Exact dimer ground states of a spin-½ chain with two dimers per cell

Each cell n ∈ ℤ has spins aₙ, bₙ, cₙ and dₙ of length ½ (ħ = 1), in that order. With Tₙ = aₙ + bₙ and Uₙ = cₙ + dₙ,

H = D + λV, D = Σₙ [0.5 Tₙ² + 0.5 Uₙ²], V = Σₙ [dₙ·Tₙ₊₁ − dₙ·Tₙ].

Singlets on these dimers have energy 0. Bracket the range −λ₋ ≤ λ ≤ λ₊ in which no state is lower.

Bounds are rounded outwards (lower ones down, upper ones up), but values after ≈ are rounded to the nearest. Percentages come from the printed bounds.

If C is a spin, or a sum of spins, outside a dimer of total spin T, and has length at most ℓ, then −r T²/2 ≤ C·T ≤ ℓ T²/2, with r = 1 for ℓ = ½ and ℓ + 1 otherwise, the triplet being the worst case. H ≥ 0 as long as each dimer's term in D pays for its terms in λV.

For λ > 0, the terms of V, grouped by dimer, obey dₙ₋₁·Tₙ − dₙ·Tₙ ≥ −(1 + 1/2) Tₙ²/2, so λ₊ ≥ 2/3. H is also the sum of the translates of

0.5 T₂² + 0.475 U₁² + 0.025 U₂² + λ[d₁·T₂ − d₂·T₂],

which on c₁…d₂ first turns negative at |λ| = 1.3690 for total spin 0, 1.0385 for 1 and 1.0646 for 2 (and no sooner for any other), so λ₊ ≥ 1.038.

Any state with ⟨λV⟩ < 0 wins once |λ| > ⟨D⟩/|⟨V⟩|. Trial states that gained little or nothing are left out. As a product state that repeats every two cells, couple a₁ with b₁ to a singlet, so that ⟨a₁·b₁⟩ = −3/4; couple c₁ + a₂ (spin 1) with d₁ to total spin ½, pointing up, so that, for example, ⟨c₁·d₁⟩ = −1/2, ⟨cᶻ₁⟩ = 1/3 and ⟨dᶻ₁⟩ = −1/6; likewise b₂ + d₂ with c₂, pointing up. Per cell this has ⟨D⟩ = 49/72 and ⟨V⟩ = −11/24, so λ₊ ≤ 49/33 ≈ 1.4848. The best state of a finite run, with singlets elsewhere, gives λ₊ ≤ 1.2055 on c₁…d₂ (total spin 1) and 1.1278 on c₁…d₃ (0). Matrix-product states of bond dimension χ give λ₊ ≤ 1.3776/1.2252 ≤ 1.1244 (χ = 4), 1.3373/1.2042 ≤ 1.1106 (χ = 8) and 1.3337/1.2054 ≤ 1.1065 (χ = 16). Sharing each term among its copies in a cluster, equally or optimally, gives these lower bounds on λ₊:

best cluster tried of each length | equal shares | optimized | short of 1.1065 by | time
d₁…d₂ | 0.820 | 0.820 | 26% | 0.02 s
c₁…d₂ | 0.985 | 1.038 | 6.2% | 0.03 s
b₁…d₂ | 0.985 | 1.038 | 6.2% | 0.04 s
b₁…a₃ | 0.985 | 1.038 | 6.2% | 0.04 s
d₁…d₃ | 0.820 | 1.056 | 4.6% | 0.1 s
a₁…b₃ | 0.928 | 1.078 | 2.6% | 0.2 s
d₁…b₄ | 0.754 | 1.078 | 2.6% | 1 s
c₁…b₄ | 0.956 | 1.084 | 2.0% | 4 s

So 1.084 ≤ λ₊ ≤ 1.1065. The lower bound comes from the row c₁…b₄, and the upper from the state with χ = 16, by separate certificates that are not printed.

For λ < 0, the terms of −V, grouped by dimer, obey dₙ·Tₙ − dₙ₋₁·Tₙ ≥ −(1 + 1/2) Tₙ²/2, so λ₋ ≥ 2/3. H is also the sum of the translates of

0.5 T₂² + 0.5 U₂² + λ[d₁·T₂ − d₂·T₂],

which on d₁…d₂ first turns negative at |λ| = 1.3923 for total spin ½ and 1.0379 for 3/2 (and no sooner for any other), so λ₋ ≥ 1.037.

As a product state that repeats every two cells, couple a₁ with b₁ to a singlet, so that ⟨a₁·b₁⟩ = −3/4; couple d₁ + a₂ (spin 1) with c₁ to total spin ½, pointing up, so that, for example, ⟨c₁·d₁⟩ = −1/2, ⟨dᶻ₁⟩ = 1/3 and ⟨cᶻ₁⟩ = −1/6; likewise b₂ + c₂ with d₂, pointing up. Per cell this has ⟨D⟩ = 49/72 and ⟨V⟩ = 11/24, so λ₋ ≤ 49/33 ≈ 1.4848. Finite runs give λ₋ ≤ 1.2055 on c₁…d₂ (total spin 1) and 1.1278 on c₁…d₃ (0). Matrix-product states give λ₋ ≤ 1.3776/1.2252 ≤ 1.1244 (χ = 4), 1.3380/1.2051 ≤ 1.1103 (χ = 8) and 1.3337/1.2054 ≤ 1.1065 (χ = 16). Clusters give these lower bounds on λ₋:

best cluster tried of each length | equal shares | optimized | short of 1.1065 by | time
d₁…d₂ | 1.037 | 1.037 | 6.3% | 0.02 s
c₁…d₂ | 0.985 | 1.038 | 6.2% | 0.02 s
b₁…d₂ | 0.985 | 1.038 | 6.2% | 0.03 s
b₁…a₃ | 0.985 | 1.038 | 6.2% | 0.04 s
d₁…d₃ | 1.037 | 1.058 | 4.4% | 0.07 s
a₁…b₃ | 0.928 | 1.078 | 2.6% | 0.2 s
d₁…b₄ | 0.880 | 1.082 | 2.2% | 0.7 s
a₁…d₃ | 0.956 | 1.084 | 2.0% | 4 s

So 1.084 ≤ λ₋ ≤ 1.1065. The lower bound comes from the row a₁…d₃, and the upper from the state with χ = 16, by separate certificates that are not printed.